Error bounds on the dipole moment μ_z of quartet BC

BC has a bond of 1.48 Å, with z pointing from B to C. Ĥ is the Coulomb Hamiltonian of 7 electrons (4 more are frozen) in 8 orbitals: 3σ² 4σ² 5σ¹ 1π² of Hartree–Fock (ROHF) in cc-pVTZ, and the 3 virtual combinations closest to the STO-3G space. Its rounded integrals define a finite-basis problem, not the continuum one. Energies are in mEh, with totals counted from E(ROHF) = −62.321 Eh. The spin-averaged Fock levels are 3σ −876 (64% on C), 4σ −445 (59% on B), 5σ −214 (54% on C), 1π −193 (75% on C), 2π 252 (75% on B) and 6σ 742 (57% on B). Percentages are uncertified weights of orbitals on atoms and, below, of vectors in excitations i → a of the ROHF determinant (only the largest are listed).

ψ is the lowest of 352 ⁴A₂ states (in C₂v), and A is the dipole moment μ_z, Σqz over all charges q, about the centre of nuclear charge (in D). Operators are projected on these states. Atomic orbitals are the valence STO-3G functions, projected on the active orbitals and Löwdin-orthogonalized. Enclose ⟨A⟩ in ψ from the means E, a and standard deviations σ, Δ of Ĥ, A in trial states φ: Ritz vectors in the Hartree–Fock determinant's Krylov spaces. A sharp floor under the second level may be used. Bounds are rounded outwards. Widths are taken from the printed bounds; other table entries, intermediate steps and diagnostics use unrounded values.

As an exception, ratios quoted in the text come from the printed numbers. Bounds on sin θ are rounded up, and the worst-case cos θ down.

The one-electron matrix of A has the rounded eigenvalues −5.62, −3.06 (×2), −1.58, 2.22, 3.74 (×2), 6.8, and the frozen electrons add 1.29. Filling the unrounded ones from either end with 5 up spins and 2 down spins gives A₋ = −18.6 ≤ A ≤ A₊ = 26.8. Shell by shell, ROHF gives 1.292 (frozen electrons) − 2×0.944 (3σ) + 2×1.526 (4σ) + 0.390 (5σ) − 2×1.569 (1π) ≈ −0.29. The determinant's Δ² = 5.08² (4σ → 5σ) + 2×2.82² (1π → 2π) + 2.68² (5σ → 6σ) + 2×0.803² (3σ → 6σ) + 0.718² (3σ → 5σ) ≈ 7.12², and its σ² = 290² is 16% 4σ 1π → 5σ 2π, 14% 3σ 1π → 2π 6σ and 10% 4σ → 6σ. The second ⁴A₂ level (78% 4σ → 5σ), rounded down, is β = −1. A verified Cholesky factorization of Ĥ − β plus a rank-one term proves that only ψ lies below it (this step needs the whole matrix, and is not timed below).

Write ψ = φ cos θ + χ sin θ, with χ ⊥ φ. Any admixture of levels above β adds to the spread of φ's energy, so (Temple, Eckart) tan θ ≤ σ/(β − E), which for Krylov 4 is 59.51/(−1 + 78.3): at worst, sin θ = 0.6101 and cos θ = 0.7923. If B ⪰ 0 has mean b in φ, Cauchy–Schwarz gives ⟨B⟩ ≥ ⟨ψ|B|φ⟩²/b ≥ (b cos θ − Δ sin θ)²/b for a positive bracket (Weinhold). Here a = −0.12 and Δ = 5.577. For B = A + 18.6 the bracket is 18.48×0.7923 − 5.577×0.6101 = 11.24, so ⟨A⟩ ≥ −18.6 + 11.24²/18.48 ≈ −11.8. For B = 26.8 − A the bracket is 26.92×0.7923 − 5.577×0.6101 = 17.93, so ⟨A⟩ ≤ 26.8 − 17.93²/26.92 ≈ 14.9.

The same steps for each trial state, with the milliseconds taken to find it, give:
φ | dimension | ms | E | σ | a | Δ | sin θ ≤ | lower | upper
ROHF | 1 | <0.1 | 0.0 | 290 | −0.292 | 7.12 | no bound, as E > β | – | –
Krylov 2 | 2 | 0.2 | −59.1 | 150 | −0.21 | 6.09 | 0.933 | A₋ | 26.2
Krylov 4 | 4 | 0.3 | −78.3 | 59.5 | −0.12 | 5.58 | 0.611 | −11.8 | 14.9
Krylov 6 | 6 | 0.4 | −82.2 | 31.8 | −0.15 | 5.52 | 0.365 | −6.2 | 7.1
Krylov 8 | 8 | 0.5 | −83.4 | 22.1 | −0.27 | 5.49 | 0.260 | −4.2 | 4.3
Krylov 12 | 12 | 0.7 | −84.7 | 9.70 | −0.82 | 5.48 | 0.116 | −2.3 | 0.8
Krylov 16 | 16 | 0.8 | −84.8 | 0.728 | −0.92 | 5.45 | 0.00869 | −1.02 | −0.81
Krylov 24 | 24 | 1 | −84.8 | 0.00541 | −0.9187 | 5.45 | 6.46×10⁻⁵ | −0.9194 | −0.9179

The ROHF value, −0.29161, is first excluded by Krylov 16, and Krylov 24 proves that correlation in this space lowers ⟨A⟩ by 0.6262 to 0.6278 D. ⟨A⟩ is negative, as Krylov 16 is the first to prove, so that the C end is the negative one. The width at Krylov 24 is 0.24% of 0.627, the distance from ROHF's −0.292 to the uncertified true −0.919.

Diagonalization (uncertified) gives E₀ = −84.82 and ⟨A⟩ = −0.91869, and locates the slack. For some of the trial states, the table compares the bound on sin θ that an exact E₀ would allow with the true value, and then shows what the error χ is made of and how much it changes ⟨A⟩:
φ | E − E₀ | Eckart's √((E − E₀)/(β − E₀)) | true sin θ | χ | unsigned cosine of χ and (A − a)φ | linear term, sin 2θ ⟨χ, Aφ⟩ | ⟨A⟩ − a
Krylov 4 | 6.5 | 0.28 | 0.21 | 80% singles | 0.35 | −0.82 | −0.79
Krylov 6 | 2.6 | 0.18 | 0.16 | 89% singles | 0.45 | −0.78 | −0.76
Krylov 8 | 1.4 | 0.14 | 0.12 | 92% singles | 0.51 | −0.66 | −0.65
Krylov 12 | 0.088 | 0.033 | 0.015 | 59% singles | 0.65 | −0.10 | −0.10
Krylov 16 | 0.00047 | 0.0024 | 0.00088 | 50% doubles | 0.32 | −0.0030 | −0.0030

At Krylov 6, the bound on sin θ is 2.3 times the truth: it allows for an error only 83.8 above E₀, while the root-mean-square excitation is 200.

With Krylov 24's sin θ ≤ 6.46×10⁻⁵, other observables are bounded too:
observable | range | ROHF | a | Δ | lower | upper
spin population of B, n↑ − n↓ on that atom for the largest S_z | [−1, 4] | 0.9605 | 1.34101 | 1.06 | 1.34087 | 1.34115
B–C spin correlation, the scalar product of the valence spins on the two atoms | [−1.5, 0.5] | 0.0712 | 0.00212 | 0.683 | 0.00202 | 0.00221

Varying B–C, with new orbitals, Krylov 24 gives:
B–C | β − E | σ | sin θ ≤ | range | a | Δ | lower | upper
1.30 Å | 72 | 0.00824 | 0.000115 | [−17, 24.8] | −0.9015 | 5.14 | −0.9027 | −0.9002
1.48 Å | 84 | 0.00541 | 6.46×10⁻⁵ | [−18.6, 26.8] | −0.9187 | 5.45 | −0.9194 | −0.9179
1.70 Å | 93 | 0.00466 | 5.02×10⁻⁵ | [−20.8, 29.8] | −0.4441 | 5.70 | −0.4448 | −0.4435
2.00 Å | 108 | 0.00842 | 7.84×10⁻⁵ | [−23.6, 33.9] | −1.3074 | 5.95 | −1.3084 | −1.3064
2.40 Å | 92 | 0.0496 | 0.000542 | [−27.6, 39.7] | −1.849 | 6.21 | −1.856 | −1.842

So ⟨A⟩ is higher at 1.70 Å than at any other value shown.